Positive operators on two qubits: is AB + BA ≥ 0?

X, Y, Z are Pauli matrices, and a string is a product of them. Show that A and B are nonnegative, and decide whether AB + BA ≥ 0, as it would be for numbers.
  (a) A = 7 + 4X₁ − 2X₁X₂; B = 4 − 2X₁ − X₁Z₂ + 2Y₁Y₂
  (b) A = 4 − X₁ − 3X₁X₂; B = 8 + X₁ + 3X₁Z₂ − 3Y₁Y₂
  (c) A = 5 + 4X₁ + X₁X₂; B = 6 + 2X₁ − 3X₁Z₂ + 2Y₁Y₂
  (d) A = 8 − 4X₁ + 4X₁X₂; B = 9 − 4X₁ − 3X₁Z₂ − 4Y₁Y₂

Bounds are rounded outwards (lower ones down, upper ones up).

(a) A sum Σ aP of mutually anticommuting strings squares to Σ a², so it is at least −√(Σ a²). Splitting the terms into such groups,
  4X₁ − 2X₁X₂ ≥ −6 (term by term)
and A ≥ 1. Likewise
  −2X₁ + 2Y₁Y₂ ≥ −√(4 + 4) = −2√2
  −X₁Z₂ ≥ −1
and B ≥ 3 − 2√2 ≥ 0.17. If A and B commuted, that would settle it. But AB − BA = 16iZ₁Y₂ − 4iY₂.

Anticommuting pairs drop out of the symmetric product: AB + BA = 40 − 8Z₂ + 4X₁ + 8X₂ + 8Z₁Z₂ − 16X₁X₂ − 14X₁Z₂ + 28Y₁Y₂. The question is whether M = AB + BA = 40 + 2H is nonnegative, where H = −4Z₂ + 2X₁ + 4X₂ + 4Z₁Z₂ − 8X₁X₂ − 7X₁Z₂ + 14Y₁Y₂.

Take the state (unnormalized, with Z = 1 on ↑):
  5|↑↑⟩ − 3|↑↓⟩ + 2|↓↑⟩ + 4|↓↓⟩ on sites 1 and 2, with ⟨X₁⟩ = −2/27, ⟨X₂⟩ = −7/27, ⟨Z₂⟩ = 2/27, ⟨X₁X₂⟩ = ⟨Z₁Z₂⟩ = 14/27, ⟨X₁Z₂⟩ = 22/27, ⟨Y₁Y₂⟩ = −26/27
This gives ⟨H⟩ = −4·(2/27) + 2·(−2/27) + 4·(−7/27) + 4·(14/27) − 8·(14/27) − 7·(22/27) + 14·(−26/27) = −614/27 ≤ −22.7407. Then ⟨M⟩ = 40 + 2·(−614/27) = −148/27 ≤ −5.4814, so the inequality is false. M's least eigenvalue (uncertified) is about −5.552.

(b) Grouping the terms,
  −X₁ − 3X₁X₂ ≥ −4 (term by term)
and A ≥ 0. Likewise
  X₁ − 3Y₁Y₂ ≥ −√(1 + 9) = −√10
  3X₁Z₂ ≥ −3
and B ≥ 5 − √10 ≥ 1.83. But AB − BA = 6iZ₁Y₂ + 18iY₂.

Now AB + BA = 62 − 6Z₂ − 8X₁ − 6X₂ − 18Z₁Z₂ − 48X₁X₂ + 24X₁Z₂ − 24Y₁Y₂. The question is whether M = AB + BA = 62 + 2H is nonnegative, where H = −3Z₂ − 4X₁ − 3X₂ − 9Z₁Z₂ − 24X₁X₂ + 12X₁Z₂ − 12Y₁Y₂.

Take the state:
  |↑↑⟩ + 5|↑↓⟩ + 5|↓↑⟩ + 4|↓↓⟩ on sites 1 and 2, with ⟨X₁⟩ = ⟨X₂⟩ = 50/67, ⟨Z₂⟩ = −15/67, ⟨X₁X₂⟩ = 58/67, ⟨X₁Z₂⟩ = −30/67, ⟨Y₁Y₂⟩ = 42/67, ⟨Z₁Z₂⟩ = −33/67
This gives ⟨H⟩ = −3·(−15/67) − 4·(50/67) − 3·(50/67) − 9·(−33/67) − 24·(58/67) + 12·(−30/67) − 12·(42/67) = −2264/67 ≤ −33.7910. Then ⟨M⟩ = 62 + 2·(−2264/67) = −374/67 ≤ −5.5820, so the inequality is false. M's least eigenvalue is about −5.804.

(c) Grouping the terms,
  4X₁ + X₁X₂ ≥ −5 (term by term)
and A ≥ 0. Likewise
  2X₁ + 2Y₁Y₂ ≥ −√(4 + 4) = −2√2
  −3X₁Z₂ ≥ −3
and B ≥ 3 − 2√2 ≥ 0.17. But AB − BA = 16iZ₁Y₂ + 6iY₂.

Now AB + BA = 76 − 24Z₂ + 68X₁ + 4X₂ − 4Z₁Z₂ + 12X₁X₂ − 30X₁Z₂ + 20Y₁Y₂. The question is whether M = AB + BA = 76 + 2H is nonnegative, where H = −12Z₂ + 34X₁ + 2X₂ − 2Z₁Z₂ + 6X₁X₂ − 15X₁Z₂ + 10Y₁Y₂.

Take the state:
  |↑↑⟩ + 5|↑↓⟩ − 3|↓↑⟩ − 5|↓↓⟩ on sites 1 and 2, with ⟨X₁⟩ = −14/15, ⟨X₂⟩ = 2/3, ⟨Z₂⟩ = ⟨X₁X₂⟩ = −2/3, ⟨X₁Z₂⟩ = 11/15, ⟨Y₁Y₂⟩ = −1/3, ⟨Z₁Z₂⟩ = −2/15
This gives ⟨H⟩ = −12·(−2/3) + 34·(−14/15) + 2·(2/3) − 2·(−2/15) + 6·(−2/3) − 15·(11/15) + 10·(−1/3) = −607/15 ≤ −40.4666. Then ⟨M⟩ = 76 + 2·(−607/15) = −74/15 ≤ −4.9333, so the inequality is false. M's least eigenvalue is about −5.149.

(d) Grouping the terms,
  −4X₁ + 4X₁X₂ ≥ −8 (term by term)
and A ≥ 0. Likewise
  −4X₁ − 4Y₁Y₂ ≥ −√(16 + 16) = −4√2
  −3X₁Z₂ ≥ −3
and B ≥ 6 − 4√2 ≥ 0.34. But AB − BA = 32iZ₁Y₂ + 24iY₂.

Now AB + BA = 176 + 24Z₂ − 136X₁ − 32X₂ + 32Z₁Z₂ + 72X₁X₂ − 48X₁Z₂ − 64Y₁Y₂. The question is whether M = AB + BA = 176 + 8H is nonnegative, where H = 3Z₂ − 17X₁ − 4X₂ + 4Z₁Z₂ + 9X₁X₂ − 6X₁Z₂ − 8Y₁Y₂.

Take the state:
  3|↑↑⟩ − |↑↓⟩ + 3|↓↑⟩ − 2|↓↓⟩ on sites 1 and 2, with ⟨X₁⟩ = 22/23, ⟨X₂⟩ = ⟨X₁X₂⟩ = −18/23, ⟨Z₂⟩ = 13/23, ⟨X₁Z₂⟩ = 14/23, ⟨Y₁Y₂⟩ = 6/23, ⟨Z₁Z₂⟩ = 3/23
This gives ⟨H⟩ = 3·(13/23) − 17·(22/23) − 4·(−18/23) + 4·(3/23) + 9·(−18/23) − 6·(14/23) − 8·(6/23) = −545/23 ≤ −23.6956. Then ⟨M⟩ = 176 + 8·(−545/23) = −312/23 ≤ −13.5652, so the inequality is false. M's least eigenvalue is about −14.579.